6 repelling beads joined by 7 springs

Classical beads a to f move in a plane. Each of the springs ab, bc, bd, be, bf, cd, ef has the energy r²/2, and each of the 15 pairs of beads adds −ln r, r being their distance. Springs can cross. Enclose the lowest energy E₀.

Bounds are rounded outwards (lower ones down, upper ones up), the best c down, and energies in other dimensions up. Unless stated otherwise, gaps come from the printed bounds.

For any w > 0, −ln r ≥ m(w) − wr²/2 with m = (1 + ln w)/2, and equality at w = 1/r². Giving each pair a weight w leaves Σ m(w) plus a quadratic form in the positions, with the matrix Ω = L − L(w), where L is the springs' graph Laplacian and L(w) that of the weights. So Ω ⪰ 0 proves E₀ ≥ Σ m(w).

Equal weights. The degrees are 1, 5, 2, 2, 2, 2, and det(λ − L) = λ(λ − 1)²(λ − 3)²(λ − 6). Its lowest nonzero root, 1, must cover the eigenvalue 6w of L(w), so w = 0.1666 (rounded down) and E₀ ≥ −5.95.

Paths. There are 7, 8 pairs at graph distances D = 1, 2. Try w = c/D². By Cauchy–Schwarz a pair's r² is at most D times the sum of r² along a shortest path, so it loads each spring there by c/D, shared equally among such paths. The loads, divided by c, are
ab: 1 + 4/2 = 3
bc bd be bf: 1 + 3/2 = 2.5
cd ef: 1
Loads up to 1 keep Ω ⪰ 0, so c ≈ 0.3333. The unrounded c gives m ≈ −0.0493, −0.7425 and E₀ ≥ −6.29. Testing Ω directly allows c = 0.4444, for −4.13.

Free weights. E is convex in the Gram matrix of the beads, so its minimum in 5 dimensions is easy to find, and its unrounded distances give the best w, here rounded down.
pairs | D | r | w | m | r in 2D
ab | 1 | 1.783 | 0.314 | −0.0792 | 1.78
bc bd be bf | 1 | 1.584 | 0.398 | 0.0393 | 1.59–1.60
cd ef | 1 | 0.946 | 1.11 | 0.5522 | 0.91
ac ad ae af | 2 | 2.738 | 0.133 | −0.5087 | 2.44–3.01
ce cf de df | 2 | 2.924 | 0.116 | −0.5771 | 2.59–3.17
Ω has the diagonal 0.154, 3.094, 0.127, 0.127, 0.127, 0.127, and exact elimination finds only the positive pivots 0.154, 0.04, 0.01, 0.004, 0.009. So E₀ ≥ −3.17. Weights of 14 digits (<0.01 s) give −3.128, and with the best of 150 descents in 2D,
−3.128 ≤ E₀ ≤ −3.058.

Relative to the spring energy, which the virial theorem fixes at 7.5, the gap is 39% with equal weights, 43% with paths, 14% with the best c and 0.93% with free weights. The relaxed optimum spans 4 dimensions (numerically), with Σx² = 8.10, 4.20, 0.448, 0.448 along its principal axes. The trial has Σx² = 8.40, 4.93. Of the gap, from unrounded values, under 0.1% is the quadratic form Ω, and the tangents lose over 99.9%, led by the rows of ac (63.7%), ce (32.3%) and cd (3.7%). The best energies found in 1D (−0.893) and in 3D (−3.124) obey the same bound.